Quantum free energy of scalar vibrations on the bilayer square lattice at T = 1/4

The infinite bilayer square lattice has sites A and B in each cell (r₁,r₂). The bonds are A–A(1,0), A–A(0,1), A–B, B–B(1,0), B–B(0,1) and their translates, where a bare letter means cell 0. Each site has one displacement u, with mass 1. Bonds have energy ½κ(u − u′)², with κ = 1 on every bond. With ħ and Boltzmann's constant 1, bound W, the excess of the quantum over the classical free energy per mode.

Bounds are rounded outwards (lower ones down, upper ones up), and the gaps between them come from the printed numbers.

W is the mean of g = T ln(sinh y/y), y = 2√x, over the eigenvalues x = ω² of D, the matrix of force constants. As a sum of T ln(1 + x/ν²) over Matsubara frequencies ν, g(x) has derivatives of alternating sign. The largest absolute row sum of D is 10, so x ≤ 10.

Summing the squares in a row of Dᵏ gives the diagonal of D²ᵏ.
D²: 5² + 5×1² = 30; D⁴: 30² + 5×10² + 8×2² + 4×1² = 1436; D⁶: 200² + 88² + 4×87² + 8×30² + 4×15² + 4×6² + 12×3² + 4×1² = 86376; D⁸: 1436² + 760² + 4×740² + 4×340² + 4×336² + 4×172² + 4×120² + 12×60² + 4×20² + 8×12² + 4×6² + 12×4² + 4×1² = 5966308.

For k = 0, 1, …, the moments mₖ = ⟨xᵏ⟩ begin 1, 5, 30, 200, 1436, 10900, 86376, 708160. The means of (10 − x)xᵏ begin 5, 20, 100, 564, 3460, 22624.

A Gauss, Radau or Lobatto rule replaces the spectrum by a few weighted nodes with the same moments up to order K, fixing none, one or both ends of x's range as nodes. The others are the roots of a polynomial that is orthogonal under the weight which vanishes at those ends. The rule integrates a Hermite interpolant of g, whose remainder has one sign, so rules with a node at 0 give lower bounds and the others upper bounds.
K = 1: Lobatto gives (1/2) g(0) + (1/2) g(10), so W ≥ 0.473.
   Gauss gives g(5), so W ≤ 0.571.
K = 2: Radau gives (1/6) g(0) + (5/6) g(6), so W ≥ 0.545.
   Radau gives (5/6) g(4) + (1/6) g(10) ≈ 0.400 + 0.158, so W ≤ 0.558.
K = 3: Lobatto gives (1/10) g(0) + (4/5) g(5) + (1/10) g(10) ≈ 0 + 0.45620 + 0.09467, so W ≥ 0.5508.
   Gauss, from the roots of x² − 10x + 20, gives 0.5000 g(5 − √5) + 0.5000 g(5 + √5) ≈ 0.17864 + 0.37552, so W ≤ 0.5542.
K = 4: Radau, from the roots of 5x² − 59x + 154, gives (9/154) g(0) + 0.60940 g((59 − √401)/10) + 0.332154 g((59 + √401)/10) ≈ 0 + 0.28666 + 0.26592, so W ≥ 0.55258.
   Radau, from the roots of 5x² − 41x + 64, gives 0.332154 g((41 − √401)/10) + 0.6094047 g((41 + √401)/10) + (9/154) g(10) ≈ 0.094401 + 0.403723 + 0.055329, so W ≤ 0.55346.
K = 5: Lobatto, from the roots of 5x² − 50x + 109, gives (9/218) g(0) + 0.458716 g((25 − 4√5)/5) + 0.4587156 g((25 + 4√5)/5) + (9/218) g(10) ≈ 0 + 0.185041 + 0.328798 + 0.039086, so W ≥ 0.55292.
   Gauss, from the roots of 5x³ − 75x² + 314x − 320, gives 0.2049 g((25 − √305)/5) + (36/61) g(5) + 0.20492 g((25 + √305)/5) ≈ 0.04388 + 0.33654 + 0.17278, so W ≤ 0.55320.
K = 6: Radau, from the roots of 240x³ − 4135x² + 21385x − 31838, gives 0.03024687 g(0) + 0.3224131 g(2.593988) + 0.5084560 g(5.766324) + 0.1388840 g(8.868855) ≈ 0 + 0.109353 + 0.322902 + 0.120779, so W ≥ 0.553034.
   Radau, from the roots of 240x³ − 3065x² + 10685x − 8512, gives 0.1389 g(1.131) + 0.508456045 g(4.23367624) + 0.3224131 g(7.406012) + 0.0302469 g(10) ≈ 0.0230857 + 0.2551285 + 0.2462703 + 0.0286360, so W ≤ 0.553121.

Gaps are relative to the last row's midpoint, W ≈ 0.553, and K = 9 is skipped.
K | W ≥ | W ≤ | gap/W
6 | 0.553034 | 0.553121 | 0.016%
7 | 0.553064 | 0.553094 | 0.0054%
8 | 0.5530761 | 0.5530858 | 0.0018%
10 | 0.5530807 | 0.5530819 | 0.00022%
11 | 0.55308114 | 0.55308154 | 7.2×10⁻⁵%
These rules and 20 exact moments took 0.05 s. The Wigner–Kirkwood series begins 5/6 − 2/3 + 640/567 − 11488/4725 ≈ −1.136, with growing terms from the second on. At K = 8, knowing only x ≤ 20 gives W ≤ 0.5530899, and having no ceiling W ≤ 0.5530935, which multiply the gap by 1.4 and 1.8.

The derivatives of √x and ln x alternate too, so the K = 11 rules put the zero-point energy per mode at 1.0809 ≤ ⟨ω⟩/2 ≤ 1.0824. For the classical free energy T⟨ln(ω/T)⟩ they give only the upper bound 0.5283, since the lower rule has a node at ω = 0.